Young-diagram inequalities for an SU(3) strip with four sites, one pentagon and one pendant site per cell

For each n ∈ ℤ, the sites aₙ, bₙ, cₙ and dₙ have three states (colours), P swaps two sites, and

H = Σₙ [P(aₙ, bₙ) + 4 [P(aₙ, dₙ) + P(dₙ, bₙ₊₁)] + 2 P(bₙ, cₙ) + P(bₙ, aₙ₊₁)].

Bound the ground-state energy per cell, e, in exact rationals.

Bounds and percentage ranges are rounded outwards (lower ends down, upper ends up), but values after ≈ are rounded to the nearest. The gap and percentages come from the printed bounds.

Averaged over n, let x = ⟨P(aₙ, bₙ)⟩, y = ⟨P(aₙ, dₙ)⟩, z = ⟨P(bₙ, cₙ)⟩, u = ⟨P(bₙ, aₙ₊₁)⟩ and v = ⟨P(dₙ, bₙ₊₁)⟩, so that e = x + 4y + 2z + u + 4v. A block here is two groups of sites, with one coupling inside each and one between them. The sum P(A) of all swaps in a group equals Σ(column − row) over the boxes of its Young diagram, which has at most three rows and is written by row lengths. The swaps across are P(A; B) = P(A ∪ B) − P(A) − P(B), and α⊗β → γ gives the diagrams of A, B and A ∪ B. A block's lowest level is a linear inequality on the means, and a linear program combines these.

Single bonds give x ≥ −1, y ≥ −1, z ≥ −1, u ≥ −1 and v ≥ −1, so e ≥ −1 − 4 − 2 − 1 − 4 = −12. Such blocks of three gain nothing in x, y, z, u and v alone.

Blocks of four sites:
- P(d₁, a₂, c₂; b₂) is least for [21]⊗[1] → [211], at −2 − 0 = −2, so x + z + v ≥ −2 (the last optimum had −3).
- P(d₁, c₂, a₃; b₂) is least for [21]⊗[1] → [211], at −2 − 0 = −2, so z + u + v ≥ −2 (was −3).
Then e = (x + z + v) + 4y + (z + u + v) + 2v ≥ −2 − 4 − 2 − 2 = −10. An optimal point is x = −1/2, y = −1, z = −1/2, u = −1/2, v = −1. Such blocks of five or six gain nothing in x, y, z, u and v alone.

Bring in the uncoupled p = ⟨P(aₙ, bₙ₊₁)⟩, which must cancel in the end:
- P(a₁, d₁, a₂, c₂; b₂) is least for [22]⊗[1] → [221], at −2 − 0 = −2, tied with [31]⊗[1] → [311], so x + z + v + p ≥ −2.
- 2P(a₁, b₂; d₁) − P(a₁, b₂) is least for [11]⊗[1] → [111], at 2(−3 + 1) − (−1) = −3, tied with [2]⊗[1] → [21], so 2y + 2v − p ≥ −3.
Then e = (x + z + v + p) + 2y + (2y + 2v − p) + (z + u + v) ≥ −2 − 2 − 3 − 2 = −9. An optimal point is x = 0, y = −1, z = 0, u = −1, v = −1, p = −1.

All two-group blocks of up to six among seven consecutive sites (ordered a₁, b₁, c₁, d₁, a₂, …), with 24 unknowns, stay at −9. The uncoupled p was picked with hindsight, by trying subsets of the means in this program's certificate.

From above, take products of antisymmetrized blocks. A swap is −1 inside one, and between blocks its mean is the chance of equal colours. Periods of 1, 2 and 3 cells were searched.
- Single sites, repeated every cell: give colour 1 to a₁, c₁, colour 2 to b₁ and colour 3 to d₁. Then x = 0, y = 0, z = 0, u = 0 and v = 0, so e ≤ 0.
- Pairs, repeated every cell: antisymmetrize a₁d₁ in colours {1, 2} and b₁c₁ in colours {1, 3}. Then x = 1/4, y = −1, z = −1, u = 1/4 and v = 1/4, so e ≤ −9/2 = −4.5.
- Up to three sites, repeated every cell: antisymmetrize a₁d₁b₂ in a singlet; give colour 1 to c₁. Then x = 1/3, y = −1, z = 1/3, u = 1/3 and v = −1, so e ≤ −20/3 ≈ −6.6667.

Numerically, weighted clusters of 9 sites certify e ≥ −7.971 (1 s for the best cluster tried), and a matrix-product state of bond dimension 32 certifies e ≤ −7.772 (2 s). The gap between the rational bounds −9 and −20/3 is 2.33, about 20% of the best upper bound's depth below the infinite-temperature energy of 4. By the numerical bounds, the rational lower bound's own error is 44 to 53% of that gap.

The matrix-product state has x = 0.108, y = −0.911, z = −0.503, u = 0.129, v = −0.840 and p = −0.537 (uncertified). Its excess over −9 is the sum of each inequality's slack times its multiplier:

inequality | slack | multiplier | product
x + z + v + p ≥ −2 | 0.228 | 1 | 0.228
y ≥ −1 | 0.089 | 2 | 0.178
2y + 2v − p ≥ −3 | 0.035 | 1 | 0.035
z + u + v ≥ −2 | 0.786 | 1 | 0.786

These products, from the rounded means, add up to 1.227.

With coupling J on the y and v bonds, e = x + Jy + 2z + u + Jv. Keep to coupled pairs. Other blocks then matter too:
- P(a₁, c₁, a₂; b₁) is least for [21]⊗[1] → [211], at −2 − 0 = −2, so x + z + u ≥ −2.
- P(d₁, a₂, c₂, a₃; b₂) is least for [22]⊗[1] → [221], at −2 − 0 = −2, tied with [31]⊗[1] → [311], so x + z + u + v ≥ −2.

J | optimal x, y, z, u, v | e ≥
0 to 1 | −1, −1, −1, 0, 0 | −3 − J
1 to 8 | 0, −1, −1, 0, −1 | −2 − 2J